A Delsarte–Yudin test of the axes through the roots of D₆ as a ground state of −ln r on ℝP⁵

N = 30 undirected axes in ℝ⁶ act as classical particles. Two at an angle θ have the distance r = sin θ. The energy E sums −ln r over all 435 pairs, and E₀ is its minimum. The candidate is the axes through the vectors in ℝ⁶ with 2 entries ±1 and any others 0, normalized.

Bounds are rounded outwards (lower ones down, upper ones up). Unlike other decimals, differences from a bound (also as percentages) use its printed value.

A vector that shares j nonzero positions with a given one, i of them with the opposite sign, can be chosen in C(2, j) C(j, i) C(4, 2 − j) 2^(2 − j) ways, and the inner product is (j − 2i)/2. Opposite points share an axis, so the counts at ± each inner product are added and halved.

With t = cos²θ, a pair has f(t) = −½ ln(1 − t). The zonal polynomials of ℝP⁵ are P₁ = (6t − 1)/5, P₂ = (80t² − 48t + 3)/35, P₃ = (112t³ − 120t² + 30t − 1)/21, … Decimals are calculated from unrounded values, and then rounded.
t | partners n | f | P₁ | P₂ | P₃
0 | 13 | 0 | −1/5 | 3/35 | −1/21
1/4 | 16 | 0.143841 | 1/10 | −4/35 | 1/28
So E/N = ½ Σ n f = 1.15073. The candidate's structure factors S_k = 1 + Σ n P_k are S₁ = 0, S₂ = 2/7, S₃ = 20/21, so it's a 1-design. Any configuration's S_k are sums of squares, and for h = Σ c_k P_k,
2E/N = 30c₀ − h(1) + Σ n (f − h) + Σ_(k≥1) c_k S_k.
A bound needs h ≤ f and c₁, c₂, … ≥ 0.

Interpolating f at its own 0, 1/4, 1/4 gives Newton coefficients 0, 0.575364, 0.36521, and h = 0.103503 + 0.58599 P₁ + 0.159779 P₂. It proves E₀/N ≥ 1.1279, and misses the candidate by (c₂S₂)/2 ≈ 0.0228.

In an ideal 2-design, the 29 partners would have Σt = 4, Σt² = 7/8. Radau quadrature puts them at 0 and the root of 32t − 7, with weights 10.71, 18.29. The divided differences of f at 0, 7/32, 7/32 are
order 0: 0, 0.12343, 0.12343
order 1: 0.564252, 0.64
order 2: 0.346278
Newton's products expand as
t = 1/6 + (5/6) P₁
t(t − 7/32) = 5/192 + (61/192) P₁ + (7/16) P₂
So h = 0.10306 + 0.580225 P₁ + 0.151497 P₂. The slack f − h = t(t − 7/32)² f⁽³⁾(ξ)/6 is nonnegative, like every derivative of f. Hence E₀/N ≥ (30c₀ − h(1))/2 ≈ (30 × 0.10306 − 0.834782)/2, and
1.1285 ≤ E₀/N ≤ 1.1508.

These bounds differ by 0.0223, which is 5.0% of the 0.442 saved over random positions. Of the slack, 2.6% comes from t = 1/4 and 97.4% from S₂. The candidate is not a ground state: numerical descent reaches a verified E/N ≤ 1.1305, which is below the candidate's E/N by 0.0202, or 91% of the gap. So 1.1285 ≤ E₀/N ≤ 1.1305.

Lower degrees give 1.076 (degree 1, contacts at 0.138).